Sharing the kinetic energy among the terms of the potential −0.25/r^(3/2) + 0.25 ln r + r³ + r⁶

In the continuum in three dimensions, H = −∇² + V(r) (ħ = 1, mass ½), with V(r) = −0.25/r^(3/2) + 0.25 ln r + r³ + r⁶. Bound the lowest level E for ℓ = 0, ℓ = 1 and ℓ = 3 by splitting H into four one-term problems. Errors, in brackets, are relative to the kinetic energy.

Bounds are rounded outwards (lower ones down, upper ones up), and the scaled levels ε are rounded down. Errors come from the printed numbers.

Give each term a share x of T = −∇². The lowest level of a sum is at least the sum of the lowest levels, which by scaling are 0.00390625ε/x³ for −0.25/r^(3/2), 0.25[ε − ½ ln(0.25/x)] for 0.25 ln r, x^(3/5) ε for r³ and x^(3/4) ε for r⁶. Each ε is the level for coefficients of unit size. It depends on λ, where the centrifugal term is (λ² − ¼)/r². Validated node counts bound ε from below. The best shares make ⟨T⟩ equal in the pieces' own ground states. Next, λ²/r² can have its own shares y, so that a piece's kinetic part is proportional to x(−d²/dr² − 1/(4r²)) + yλ²/r², and its own λ is λ√(y/x). The best y make the pieces agree on ⟨1/r²⟩ too. Moments are uncertified, as is a piece's slack, which is its energy in the true state minus its lowest level. Errors are measured from the middle of the true level's interval.

For ℓ = 0, λ = 0.5, and the true level has 4.2801 < E < 4.2802, ⟨T⟩ ≈ 3.73 and ⟨1/r²⟩ ≈ 4.92. With ε = −0.29863, 1.04433, 3.45056 and 4.33859, equal shares give −0.075 + 0.261 + 1.502 + 1.534, or E ≥ 3.22 (28%), and ⟨T⟩ ≈ 0.896, 0.500, 3.60 and 4.60. Shares 0.175, 0.0333, 0.226 and 0.5657 give −0.218 + 0.009 + 1.414 + 2.830, or E ≥ 4.03 (6.7%), with ⟨T⟩ ≈ 3.73, 3.75, 3.75 and 3.75, and ⟨1/r²⟩ ≈ 9.00, 6.10, 4.73 and 4.26. With both kinds of share:
term | x | y | own λ | ε | level | ⟨1/r²⟩ | share of slack
−0.25/r^(3/2) | 0.042 | 0.341 | 1.4247 | −0.00340931 | −0.1798 | 5.10 | 61%
0.25 ln r | 0.026 | 0.0473 | 0.67439 | 1.17705 | 0.0113 | 5.09 | 13%
r³ | 0.24 | 0.196 | 0.45185 | 3.32533 | 1.4124 | 5.08 | 9%
r⁶ | 0.692 | 0.4157 | 0.38753 | 3.92852 | 2.9806 | 5.08 | 17%
This sums to E ≥ 4.224 (1.5%), so y removes 78% of the error. The radial function exp(−½(r/b)²) has ⟨H⟩ ≈ 1.5/b² − 0.345684/b^(3/2) + 0.00456125 + 0.25 ln b + 2.25676b³ + 13.125b⁶. At b = 0.625 that is 3.8400 − 0.6996 − 0.1129 + 0.5510 + 0.7823, so E ≤ 4.361 (2.2%). The radial function exp(−½(r/b)^2.3) has ⟨H⟩ ≈ 1.87443/b² − 0.384884/b^(3/2) − 0.0178555 + 0.25 ln b + 1.60458b³ + 6.00453b⁶. At b = 0.708 that is 3.7394 − 0.6461 − 0.1042 + 0.5695 + 0.7563, so E ≤ 4.315 (0.93%).

For ℓ = 1, λ = 1.5, and the true level has 9.1628 < E < 9.1629, ⟨T⟩ ≈ 6.88 and ⟨1/r²⟩ ≈ 1.69. With ε = −0.00265371, 1.64114, 6.19185 and 8.46549, equal shares give −0.001 + 0.410 + 2.695 + 2.993, or E ≥ 6.09 (45%), and ⟨T⟩ ≈ 0.00796, 0.500, 6.47 and 8.98. Shares 0.0461, 0.0181, 0.214 and 0.7218 give −0.106 + 0.082 + 2.455 + 6.629, or E ≥ 9.06 (1.5%), with ⟨T⟩ ≈ 6.89, 6.91, 6.88 and 6.89, and ⟨1/r²⟩ ≈ 2.49, 2.07, 1.77 and 1.64. With both kinds of share:
term | x | y | own λ | ε | level | ⟨1/r²⟩
−0.25/r^(3/2) | 0.0055 | 0.0651 | 5.1606 | −0.00000376074 | −0.0883 | 1.69
0.25 ln r | 0.009 | 0.0255 | 2.5249 | 2.02101 | 0.0897 | 1.70
r³ | 0.19 | 0.231 | 1.6539 | 6.63457 | 2.4494 | 1.70
r⁶ | 0.7955 | 0.6784 | 1.3852 | 7.95065 | 6.6970 | 1.70
This sums to E ≥ 9.147 (0.23%), so y removes 85% of the error. The radial function r exp(−½(r/b)^2.5) has ⟨H⟩ ≈ 3.78745/b² − 0.221816/b^(3/2) + 0.0422784 + 0.25 ln b + 2.42397b³ + 10.1361b⁶. At b = 0.741 that is 6.8978 − 0.3477 − 0.0327 + 0.9862 + 1.6780, so E ≤ 9.182 (0.28%).

For ℓ = 3, λ = 3.5, and the true level has 20.50236 < E < 20.50237, ⟨T⟩ ≈ 15.0 and ⟨1/r²⟩ ≈ 0.892. With ε = −0.000032362, 2.28414, 12.2734 and 18.9027, equal shares give −8×10⁻⁶ + 0.57 + 5.34 + 6.68, or E ≥ 12.5 (53%), and ⟨T⟩ ≈ 0.0000971, 0.500, 12.8 and 20.0. Shares 0.0126, 0.00836, 0.17 and 0.80904 give −0.0632 + 0.1463 + 4.2387 + 16.1251, or E ≥ 20.446 (0.38%), with ⟨T⟩ ≈ 15.0, 15.0, 15.0 and 14.9, and ⟨1/r²⟩ ≈ 1.12, 1.01, 0.928 and 0.882. With both kinds of share:
term | x | y | own λ | ε | level | ⟨1/r²⟩
−0.25/r^(3/2) | 0.0011 | 0.015 | 12.925 | −0.000000019252 | −0.05650 | 0.898
0.25 ln r | 0.0031 | 0.0103 | 6.3798 | 2.80509 | 0.15252 | 0.891
r³ | 0.14 | 0.184 | 4.0125 | 13.9295 | 4.28166 | 0.893
r⁶ | 0.8558 | 0.7907 | 3.3642 | 18.1135 | 16.11690 | 0.892
This sums to E ≥ 20.4945 (0.052%), so y removes 86% of the error. The radial function r³ exp(−½(r/b)^2.7) has ⟨H⟩ ≈ 8.68689/b² − 0.148087/b^(3/2) + 0.0969016 + 0.25 ln b + 3.87744b³ + 20.6113b⁶. At b = 0.762 that is 14.9608 − 0.2226 + 0.0289 + 1.7156 + 4.0349, so E ≤ 20.518 (0.10%).